Where the heavier nuclei go in HeH₄⁵⁺ as a piece of the body-centred cubic lattice

Sites 1–5 are fixed at (0,0,0), (1,1,1), (2,2,0), (3,3,1) and (4,4,2), in units of 0.9/√3. Arrangement I has He on 1; II has He on 2; III has He on 3; IV has He on 4; V has He on 5. The other sites hold protons. An electron in ℝ³ has H = −½Δ − Σ Zᵢ/rᵢ in atomic units, Zᵢ being the 5 charges and rᵢ its distances to them. How do I, II, III, IV and V rank by the ground energy E, and by E + U with the nuclear repulsion U?

Bounds are rounded outwards (lower ones down, upper ones up). Differences and the percentage come from the printed bounds.

First, each one's point group, its repulsion, and the upper bound from an atomic orbital exp(−Zᵢrᵢ) on the best site:
I (Cs): U = 5/0.9 + 3/√2.16 + 1/1.8 + 3/√5.13 + 2/√9.72 is in [10.118385, 10.118386]. Site 1 feels the potential 1/0.9 + 1/1.47 + 1/2.26 + 1/3.12 ≈ 2.55, and gives E ≤ −4.46.
II (Cs): U = 6/0.9 + 3/√2.16 + 1/1.8 + 3/√5.13 + 1/√9.72 is in [10.908746, 10.908747]. Site 2 feels the potential 2/0.9 + 1/1.47 + 1/2.26 ≈ 3.34, and gives E ≤ −5.16.
III (Cs): U = 6/0.9 + 3/√2.16 + 2/1.8 + 2/√5.13 + 1/√9.72 is in [11.022790, 11.022791]. Site 3 feels the potential 2/0.9 + 1/1.47 + 1/1.8 ≈ 3.46, and gives E ≤ −5.27.
IV (Cs): U = 6/0.9 + 3/√2.16 + 1/1.8 + 3/√5.13 + 1/√9.72 is in [10.908746, 10.908747]. Site 4 feels the potential 2/0.9 + 1/1.47 + 1/2.26 ≈ 3.34, and gives E ≤ −5.16.
V (Cs): U = 5/0.9 + 2/√2.16 + 2/1.8 + 3/√5.13 + 2/√9.72 is in [9.993526, 9.993527]. Site 5 feels the potential 1/0.9 + 1/1.8 + 1/2.26 + 1/3.12 ≈ 2.43, and gives E ≤ −4.34.

By Lieb's monotonicity theorem, E can't fall if none of the 10 distances shrinks. No matching of equal nuclei does that for any two of I, II, III, IV and V.

Write E = −k²/2. Relative to −½Δ + k²/2, each k/rᵢ has the eigenvalue 1/n on the nth shell of Sturmians (hydrogen orbitals with exponent k) about its site. Raising these to 1/(N+1) past shell N can only strengthen the attraction, and dropping them only weaken it, so finite matrices enclose E (Birman–Schwinger). The table has these enclosures, and how many of the 10 pairs they order.
N | I | II | III | IV | V | by E | by E+U | time
2 | [−5.93, −3.67] | [−6.18, −4.10] | [−6.19, −4.16] | [−6.15, −4.03] | [−5.89, −3.51] | 0 | 0 | 0.2 s
4 | [−5.07, −4.55] | [−5.52, −5.07] | [−5.59, −5.22] | [−5.48, −5.05] | [−4.95, −4.44] | 4 | 0 | 0.2 s
6 | [−4.94, −4.78] | [−5.43, −5.30] | [−5.519, −5.425] | [−5.40, −5.27] | [−4.81, −4.65] | 7 | 6 | 0.4 s
8 | [−4.909, −4.843] | [−5.403, −5.351] | [−5.503, −5.461] | [−5.370, −5.317] | [−4.780, −4.714] | 9 | 6 | 1.2 s
11 | [−4.895, −4.868] | [−5.393, −5.371] | [−5.494, −5.476] | [−5.360, −5.337] | [−4.766, −4.739] | 10 | 8 | 6.8 s

N = 11 leaves open I/V, II/III in E + U. The ground state is invariant under its point group, and the same shells give a floor ρ under the second invariant level. So an invariant Gaussian trial function with variance σ² has Temple's E ≥ ⟨H⟩ − σ²/(ρ − ⟨H⟩).
I: 410 functions (15 s) give E ≤ ⟨H⟩ ≤ −4.884972 and σ² ≤ 0.000145; with ρ = −3.91, E(I) ≥ −4.884972 − 0.000145/0.974972 ≥ −4.88513.
II: 410 functions (16 s) give E ≤ ⟨H⟩ ≤ −5.384943 and σ² ≤ 0.000161; with ρ = −3.85, E(II) ≥ −5.384943 − 0.000161/1.534943 ≥ −5.38505.
III: 410 functions (19 s) give E ≤ ⟨H⟩ ≤ −5.4872476 and σ² ≤ 0.000164; with ρ = −3.73, E(III) ≥ −5.4872476 − 0.000164/1.7572476 ≥ −5.487341.
V: 410 functions (16 s) give E ≤ ⟨H⟩ ≤ −4.755903 and σ² ≤ 0.000148; with ρ = −3.97, E(V) ≥ −4.755903 − 0.000148/0.785903 ≥ −4.75610.

With the best bounds above, the differences in E are II − III in [0.10219, 0.10240], IV − II in [0.024, 0.049], I − IV in [0.451, 0.476] and V − I in [0.12887, 0.12923]. So III < II < IV < I < V. The widest enclosure is 3.1% of the least difference between III and V, 0.7311476. The differences in E + U are V − I in [0.00401, 0.00437], II − V in [0.28607, 0.28638], III − II in [0.01164, 0.01185] and IV − III in [0.013, 0.037]. So I < V < II < III < IV. I beats V and III beats IV in spite of more repulsion.